Three-index conditions on a few orbitals: doublet NiP, (13e, 9o)

The bond length is set to 1.97 Å. H is the Coulomb Hamiltonian of 13 electrons in the 9 natural orbitals of a ²B₂ CASSCF/cc-pVTZ solution, with 15 inner orbitals (9 a₁, 3 b₁, 3 b₂) kept full. This finite model is defined by its integrals in double precision, and its lower bounds say nothing about the continuum.

Orbitals (C2v labels; main atomic weights):
1 (a₁): Ni 3d
2 (a₂): Ni 3dδ
3 (a₁): σ; P 3p 62%, Ni 4s 28%
4 (a₁): σ on Ni; Ni 3d 87%, P 3p 10%
5 (b₂): π; Ni 3d 68%, P 3p 31%
6 (b₁): π; Ni 3d 65%, P 3p 34%
7 (b₂): π*; P 3p 66%, Ni 3d 32%
8 (b₁): π*; P 3p 60%, Ni 3d 35%
9 (a₁): σ*; Ni 4s 58%, P 3p 19%, non-valence 14%

The determinant Φ with occupations |222222100⟩ and unpaired spins up lies at −1847.3562 hartree. E is H's lowest doublet eigenvalue, in millihartree (mEh) from there, and −E will be called the correlation energy. On which orbitals must T1 and T2′ be imposed to mend the DQG lower bound?

Energy bounds are rounded outwards (lower ones down, upper ones up). The gaps and percentages that follow come from the printed numbers.

⟨H⟩ is linear in the one- and two-electron density matrices (the moments), so its minimum under conditions that every state obeys is a lower bound, here certified in interval arithmetic. The minimizing moments are called the optimum. With annihilators a, occupations n = a†a and their total N, ⟨B†B⟩ ≥ 0 for any linear combination B of monomials aa (D), a†a† (Q) or a†a (G). For aaa (T1) or a†aa (T2), the three-electron terms cancel in ⟨B†B + BB†⟩ ≥ 0. T2′ is ⟨B†B + CC†⟩ ≥ 0, where C is of type a†aa and B adds single annihilators to it. With S_z = S = 1/2, the sum rules are ⟨X(N↑ − 7)⟩ = ⟨X(N↓ − 6)⟩ = ⟨XS₊⟩ = 0 for X = 1 or a†a.

Full CI (470 ²B₂ functions) gives a state Ψ with the leading weights |222222100⟩ 0.778, |222220120⟩ 0.079, |222211210⟩ 0.049, |222112201⟩ 0.018, |222121111⟩ 0.018, |222110221⟩ 0.014 and occupations 1.989, 1.987, 1.981, 1.920, 1.904, 1.725, 1.100, 0.295, 0.100. Another doublet lies only about 29 mEh higher, so an optimum may resemble a mixture of states more than Ψ. Ψ proves E ≤ −220.37 and is numerically exact, so a lower bound's gap to that is its own slack. DQG gives E ≥ −243.8 in 1.9 s, a gap of 23.43 mEh, or 11% of the correlation energy.

Restricted to k orbitals, T1 and T2′ are matrices with one row for each operator, or C(2k,3) + 2k C(2k,2) + 2k rows. The DQG optimum, with (uncertified) occupations 1.975, 1.971, 1.956, 1.906, 1.869, 1.702, 1.120, 0.388, 0.113, violates them by over 10⁻⁵ on 7 of the 36 pairs, 42 of the 84 triples and 101 of the 126 quadruples of orbitals. An eigenvalue is the least value of a condition's mean square over B with coefficients of norm 1. Each line below adds the conditions on one of the most violated sets to DQG, or on all sets of a size at once, as separate matrices.
orbitals | rows | lowest eigenvalue | E ≥ | DQG gap closed
{3,4} | 32 | −0.0041 | −243.7 | 0.4%
{4,9} | 32 | −0.0023 | −243.7 | 0.4%
{3,4,9} | 116 | −0.012 | −243.1 | 3.0%
{3,4,8} | 116 | −0.0077 | −243.6 | 0.9%
{4,8,9} | 116 | −0.0074 | −243.5 | 1.3%
{5,6,7,8} | 288 | −0.030 | −242.2 | 6.8%
{4,6,8,9} | 288 | −0.019 | −243.1 | 3.0%
{1,3,4,9} | 288 | −0.015 | −242.6 | 5.1%
{3,4,8,9} | 288 | −0.015 | −242.7 | 4.7%
all pairs | 1152 | – | −243.7 | 0.4%

Now grow the best of those quadruples, 5, 6 [π] and 7, 8 [π*], by adding each time the orbital that exposes the lowest eigenvalue. The DQG optimum violates T1 on the set. Take B₁ = a₆↓a₆↑a₅↓ and B₂ = a₈↓a₇↓a₆↑ (braces are anticommutators).
rounded mean of | Ψ | DQG
{B₁†, B₁} = n₅↓n₆↑n₆↓ + (1−n₅↓)(1−n₆↑)(1−n₆↓) = 1 − n₅↓ − n₆↑ − n₆↓ + n₅↓n₆↑ + n₅↓n₆↓ + n₆↑n₆↓ | 0.819 | 0.786
{B₂†, B₂} = n₆↑n₇↓n₈↓ + (1−n₆↑)(1−n₇↓)(1−n₈↓) | 0.024 | 0.020
{B₁†, B₂} = −[n₆↑ + (1−n₆↑)]a†₅↓a†₆↓a₈↓a₇↓ = −a†₅↓a†₆↓a₈↓a₇↓ | −0.100 | −0.140
In the last column the cross term's size exceeds the Cauchy–Schwarz limit √(0.786×0.020) = 0.125. For B = B₁ + 5B₂, ⟨B†B + BB†⟩ = 0.786 + 25×0.020 − 10×0.140 = −0.114, against 0.419 in Ψ.
The DQG optimum violates T2′ on the set. Take B₁ = a†₆↑a₈↓a₇↓ and B₂ = a†₆↑a₆↓a₅↓.
rounded mean of | Ψ | DQG
{B₁†, B₁} = (1−n₆↑)n₇↓n₈↓ + n₆↑(1−n₇↓)(1−n₈↓) = n₆↑ − n₆↑n₇↓ − n₆↑n₈↓ + n₇↓n₈↓ | 0.813 | 0.755
{B₂†, B₂} = n₅↓(1−n₆↑)n₆↓ + (1−n₅↓)n₆↑(1−n₆↓) | 0.021 | 0.011
{B₁†, B₂} = [(1−n₆↑) + n₆↑]a†₇↓a†₈↓a₆↓a₅↓ = a†₇↓a†₈↓a₆↓a₅↓ | 0.100 | 0.140
In the last column the cross term's size exceeds the Cauchy–Schwarz limit √(0.755×0.011) = 0.091. For B = B₁ − 4B₂, ⟨B†B + BB†⟩ = 0.755 + 16×0.011 − 8×0.140 = −0.189, against 0.349 in Ψ. With 288 rows on {5,6,7,8} (2.6 s), E ≥ −242.2: 6.8% of the DQG gap is closed.

Adding orbital 1, 2, 3, 4 or 9 would expose an eigenvalue of −0.0015, −0.0010, −0.0027, −0.0077 or −0.013, so 9 [σ*] is next. The previous optimum violates T2′ on the enlarged set. Take B₁ = a†₆↑a₈↓a₇↓, B₂ = a†₈↑a₈↓a₅↓, B₃ = a†₉↑a₉↓a₅↓ and B₄ = a†₆↑a₆↓a₅↓, with {B₁†, B₃} = 0.
rounded mean of | Ψ | optimum
{B₁†, B₁} = (1−n₆↑)n₇↓n₈↓ + n₆↑(1−n₇↓)(1−n₈↓) = n₆↑ − n₆↑n₇↓ − n₆↑n₈↓ + n₇↓n₈↓ | 0.8130 | 0.7483
{B₂†, B₂} = n₅↓(1−n₈↑)n₈↓ + (1−n₅↓)n₈↑(1−n₈↓) | 0.0495 | 0.0653
{B₃†, B₃} = n₅↓(1−n₉↑)n₉↓ + (1−n₅↓)n₉↑(1−n₉↓) | 0.0303 | 0.0320
{B₄†, B₄} = n₅↓(1−n₆↑)n₆↓ + (1−n₅↓)n₆↑(1−n₆↓) | 0.0212 | 0.0223
{B₁†, B₂} = −[n₈↓ + (1−n₈↓)]a†₇↓a†₈↑a₆↑a₅↓ = −a†₇↓a†₈↑a₆↑a₅↓ | −0.1736 | −0.1879
{B₁†, B₄} = [(1−n₆↑) + n₆↑]a†₇↓a†₈↓a₆↓a₅↓ = a†₇↓a†₈↓a₆↓a₅↓ | 0.0998 | 0.1231
{B₂†, B₃} = [n₅↓ + (1−n₅↓)]a†₈↓a†₉↑a₉↓a₈↑ = a†₈↓a†₉↑a₉↓a₈↑ | −0.0044 | −0.0102
{B₂†, B₄} = [n₅↓ + (1−n₅↓)]a†₆↑a†₈↓a₈↑a₆↓ = a†₆↑a†₈↓a₈↑a₆↓ | −0.0268 | −0.0290
{B₃†, B₄} = [n₅↓ + (1−n₅↓)]a†₆↑a†₉↓a₉↑a₆↓ = a†₆↑a†₉↓a₉↑a₆↓ | 0.0021 | 0.0075
For B = 2B₁ + 2B₂ + 3B₃ − 9B₄, the last column gives ⟨B†B + BB†⟩ = 4×0.7483 + 4×0.0653 + 9×0.0320 + 81×0.0223 − 8×0.1879 − 36×0.1231 − 12×0.0102 + 36×0.0290 − 54×0.0075 = −0.0695, against 1.2569 in Ψ. With 580 rows on {5,6,7,8,9} (2.6 s), E ≥ −241.7: 9.0% of the DQG gap is closed.

Adding orbital 1, 2, 3 or 4 would expose an eigenvalue of −0.0040, −0.0025, −0.0054 or −0.017, so 4 [σ on Ni] is next. The previous optimum violates T2′ on the enlarged set. For B = a†₈↑a₉↓a₄↓, {B†, B} = n₄↓(1−n₈↑)n₉↓ + (1−n₄↓)n₈↑(1−n₉↓) = n₈↑ − n₄↓n₈↑ + n₄↓n₉↓ − n₈↑n₉↓ has the mean 0.009 in Ψ, but −0.004 in that optimum. With 1,024 rows on {4,5,6,7,8,9} (3.5 s), E ≥ −239.14: 20% of the DQG gap is closed.

Adding orbital 1, 2 or 3 would expose an eigenvalue of −0.0075, −0.0066 or −0.020, so 3 [σ] is next. The previous optimum violates T1 on the enlarged set. Take B₁ = a₄↓a₃↓a₃↑, B₂ = a₄↓a₄↑a₃↓, B₃ = a₉↓a₉↑a₄↓ and B₄ = a₉↓a₉↑a₃↓.
rounded mean of | Ψ | optimum
{B₁†, B₁} = n₃↑n₃↓n₄↓ + (1−n₃↑)(1−n₃↓)(1−n₄↓) = 1 − n₃↑ − n₃↓ − n₄↓ + n₃↑n₃↓ + n₃↑n₄↓ + n₃↓n₄↓ | 0.9507 | 0.9445
{B₂†, B₂} = n₃↓n₄↑n₄↓ + (1−n₃↓)(1−n₄↑)(1−n₄↓) | 0.9241 | 0.9202
{B₃†, B₃} = n₄↓n₉↑n₉↓ + (1−n₄↓)(1−n₉↑)(1−n₉↓) | 0.0091 | 0.0153
{B₄†, B₄} = n₃↓n₉↑n₉↓ + (1−n₃↓)(1−n₉↑)(1−n₉↓) | 0.0149 | 0.0136
{B₁†, B₂} = −[n₃↓n₄↓ − (1−n₃↓)(1−n₄↓)]a†₃↑a₄↑ = (1 − n₃↓ − n₄↓)a†₃↑a₄↑ | −0.0031 | −0.0022
{B₁†, B₃} = [n₄↓ + (1−n₄↓)]a†₃↑a†₃↓a₉↓a₉↑ = a†₃↑a†₃↓a₉↓a₉↑ | −0.0754 | −0.1222
{B₁†, B₄} = −[n₃↓ + (1−n₃↓)]a†₃↑a†₄↓a₉↓a₉↑ = −a†₃↑a†₄↓a₉↓a₉↑ | 0.0116 | 0.0142
{B₂†, B₃} = [n₄↓ + (1−n₄↓)]a†₃↓a†₄↑a₉↓a₉↑ = a†₃↓a†₄↑a₉↓a₉↑ | 0.0100 | 0.0144
{B₂†, B₄} = [n₃↓ + (1−n₃↓)]a†₄↑a†₄↓a₉↓a₉↑ = a†₄↑a†₄↓a₉↓a₉↑ | −0.0854 | −0.1090
{B₃†, B₄} = [n₉↑n₉↓ − (1−n₉↑)(1−n₉↓)]a†₄↓a₃↓ = −(1 − n₉↑ − n₉↓)a†₄↓a₃↓ | −0.0016 | −0.0006
For B = B₁ − B₂ + 7B₃ − 6B₄, the last column gives ⟨B†B + BB†⟩ = 0.9445 + 0.9202 + 49×0.0153 + 36×0.0136 + 2×0.0022 − 14×0.1222 − 12×0.0142 − 14×0.0144 − 12×0.1090 + 84×0.0006 = −0.2320, against 0.6381 in Ψ.
The previous optimum violates T2′ on the enlarged set. Take B₁ = a†₉↓a₄↑a₃↓ and B₂ = a†₃↑a₉↑a₄↑.
rounded mean of | Ψ | optimum
{B₁†, B₁} = n₃↓n₄↑(1−n₉↓) + (1−n₃↓)(1−n₄↑)n₉↓ = n₉↓ + n₃↓n₄↑ − n₃↓n₉↓ − n₄↑n₉↓ | 0.923 | 0.922
{B₂†, B₂} = (1−n₃↑)n₄↑n₉↑ + n₃↑(1−n₄↑)(1−n₉↑) | 0.010 | 0.012
{B₁†, B₂} = −[n₄↑ + (1−n₄↑)]a†₃↑a†₃↓a₉↓a₉↑ = −a†₃↑a†₃↓a₉↓a₉↑ | 0.075 | 0.122
In the last column the cross term's size exceeds the Cauchy–Schwarz limit √(0.922×0.012) = 0.105. For B = B₁ − 6B₂, ⟨B†B + BB†⟩ = 0.922 + 36×0.012 − 12×0.122 = −0.110, against 0.383 in Ψ. With 1,652 rows on {3,4,5,6,7,8,9} (7.5 s), E ≥ −234.35: 40% of the DQG gap is closed.

Adding orbital 1 or 2 would expose an eigenvalue of −0.012 or −0.012, so 1 [Ni 3d] is next. With 2,496 rows on {1,3,4,5,6,7,8,9} (17 s), E ≥ −230.65: 56% of the DQG gap is closed.

Orbital 2 [Ni 3dδ] comes last. With 3,588 rows on {1,2,3,4,5,6,7,8,9} (36 s), E ≥ −225.31: 79% of the DQG gap is closed, and 4.94 mEh (2.2% of the correlation energy) is left.

So 7 of the 9 orbitals, with 46% of the rows, bring 51% of what all 9 gain.